A moment hierarchy for spins 5/2 on a 12-site fragment of the body-centred cubic lattice

All 12 sites have spin s = 5/2. H = Σ J Sᵢ·Sⱼ over 15 bonds:
J = 1 on 1–3, 1–4, 1–5, 2–4, 2–5, 3–6, 3–7, 4–8, 6–9, 6–10, 7–10, 8–9, 8–11, 9–12, 11–12
It has 2.2×10⁹ states and 6 site symmetries. Enclose its ground-state energy E₀.

Bounds, including those in the coupled state's steps, are rounded outwards (lower ones down, upper ones up). Gaps and percentages come from the printed bounds.

Luttinger–Tisza. As a matrix, J + diag(μ) ⪰ 0 for μ = 3 on {1,3,4,6,8,9} and 2 on {2,5,7,10,11,12}. Then H + ½Σ μSᵢ² is a sum of squares, and E₀ ≥ −½Σ μ s(s+1) = −½(6×3×8.75 + 6×2×8.75) ≥ −131.25. With s² instead, unentangled states have ⟨H⟩ ≥ −93.75.

Or split H into solvable pieces and their symmetry images, and add up the minima. S(A) sums the spins on the sites A:
  0.5 S₁·S(3,4,5) ≥ −0.5×(5/2)×(15/2 + 1) = −10.625; likewise S₃·S(1,6,7), S₄·S(1,2,8), S₆·S(3,9,10), S₈·S(4,9,11) and S₉·S(6,8,12)
  0.5 S₂·S(4,5) ≥ −0.5×(5/2)×(5 + 1) = −7.5; likewise S₅·S(1,2), S₇·S(3,10), S₁₀·S(6,7), S₁₁·S(8,12) and S₁₂·S(9,11)
Pairs in several pieces get their full J: 2×0.5 = 1 on 1–3, 1–4, 1–5, 2–5 (and pairs equivalent by symmetry). So E₀ ≥ −6×10.625 − 6×7.5 = −108.75. Luttinger–Tisza's optimum would make 0.5 S₁·S(3,4,5) ≈ −13.1, below its minimum.

From above, couple spins of sizes a and b to c (a ⊗ b → c), step by step. In a coupled state Sᵢ acts as gᵢS(A) (projection theorem), with g = 1 at first. Joining A to B adds the energy K times the product S(A)·S(B), where K = Σ J gᵢgⱼ over the bonds between them:
  Align S(1,6,7) to 15/2: g = 1/3.
  Align S(2,12) to 5: g = 1/2.
  Align S(4,9,11) to 15/2: g = 1/3.
  Align S(5,10) to 5: g = 1/2.
  S(4,9,11) with S₈, 15/2 ⊗ 5/2 → 5: product (30 − 63.75 − 8.75)/2 = −21.25, K = 3×1×(1/3) = 1, energy −21.25; g scales by (63.75 − 21.25)/30 = 17/12 and −5/12.
  S(1,6,7) with S₃, 15/2 ⊗ 5/2 → 5: product (30 − 63.75 − 8.75)/2 = −21.25, K = 3×1×(1/3) = 1, energy −21.25; g scales by (63.75 − 21.25)/30 = 17/12 and −5/12.
  S(4,8,9,11) with S(5,10), 5 ⊗ 5 → 10: product (110 − 30 − 30)/2 = 25, K = 0, energy 0; g scales by 1/2 and 1/2.
  S(1,3,6,7) with S(4,5,8,9,10,11), 5 ⊗ 10 → 5: product (30 − 30 − 110)/2 = −55, K = 2×1×(17/72)×(17/36) + 3×1×(1/4)×(17/36) = 187/324, energy < −31.74; g scales by (30 − 55)/30 = −5/6 and 11/6.
  S(1,3…11) with S(2,12), 5 ⊗ 5 → 0: product (0 − 30 − 30)/2 = −30, K = 3×1×(187/432)×(1/2) + 1×(11/24)×(1/2) = 253/288, energy −1265/48.
So E₀ ≤ −2×21.25 − 31.74 − 1265/48 < −100.59, with S = 0.

Matrix-product states of spin 0 keeping 10, 30, 100 and 300 multiplets (6 s) certify E₀ ≤ −105.30, −105.465, −105.470 and −105.470. From below, minimize ⟨H⟩ over moments that obey ⟨O†O⟩ ≥ 0 for O in a growing span of operators, and two commutator conditions that any ground state meets. Quadratics are Sᵢ·Sⱼ, Sᵢ×Sⱼ and the symmetric traceless tensors SᵢᵃSⱼᵇ (also with i = j). Gaps are relative to the best trial energy, −105.470:
  the identity and the 12 spins, which is Luttinger–Tisza with the best μ (14 moments, <0.1 s): E₀ ≥ −131.25, gap 24%
  + quadratics on the 15 bonds (108 moments, <0.1 s): E₀ ≥ −106.16, gap 0.65%
  + quadratics on 33 pairs within distance 2 (262 moments, 0.1 s): E₀ ≥ −105.76, gap 0.27%
  + quadratics on all 66 pairs (408 moments, 0.4 s): E₀ ≥ −105.68, gap 0.20%
  + ⟨[H, Sᵢ·Sⱼ×Sₖ]⟩ = 0 (408 moments, 0.4 s): E₀ ≥ −105.64, gap 0.16%
  + ⟨[O†, [H, O]]⟩ ≥ 0 (408 moments, 1 s): E₀ ≥ −105.60, gap 0.12%
  + Sᵢ(Sⱼ·Sₖ) and Sᵢ·Sⱼ×Sₖ on connected sites (1195 moments, 2 s): E₀ ≥ −105.488, gap 0.017%
So −8.7907 ≤ E₀/12 ≤ −8.7891. Entanglement gains at least −93.75 + 105.47 = 11.72, and the enclosure's width, 0.018, is 0.15% of that.

The quadratics gain 25.57 in reaching −105.68. That bound falls to −107.43 (7% of the gain lost) without Sᵢ·Sⱼ, falls to −122.88 (67% of the gain lost) without Sᵢ×Sⱼ and barely changes without the tensors.

Uncertified mean ⟨Sᵢ·Sⱼ⟩ in the last relaxation (trial state in brackets), for 45 of the 66 pairs:
  distance 1: −6.62 (−6.62) on 3 pairs like 1–3, −6.84 (−6.84) on 3 pairs like 1–4, −7.10 (−7.10) on 6 pairs like 1–5, −7.51 (−7.50) on 3 pairs like 2–5
  distance 2: 6.13 (6.13) on 6 pairs like 1–2, 5.61 (5.61) on 6 pairs like 1–6, 5.58 (5.58) on 6 pairs like 1–7
  distance 3: −5.48 (−5.49) on 3 pairs like 1–9
  distance 4: 5.24 (5.25) on 6 pairs like 1–12
  distance 5: −5.18 (−5.19) on 3 pairs like 2–10
The pieces' gap of 3.1% arises as the trial state's unrounded correlations give 0.5 S₁·S(3,4,5) ≈ −10.28 against −10.625 and 0.5 S₂·S(4,5) ≈ −7.30 against −7.5.

With ⟨H⟩ at most the trial energy, quadratics and commutators certify that in any ground state ⟨Sᵢ·Sⱼ⟩, averaged over the 3 pairs like 1–3, is in [−6.7, −6.51], below the unentangled limit −6.25. Likewise S(S+1) ≤ 0.8, so the total spin is 0. As no loop is frustrated, Lieb–Mattis agrees.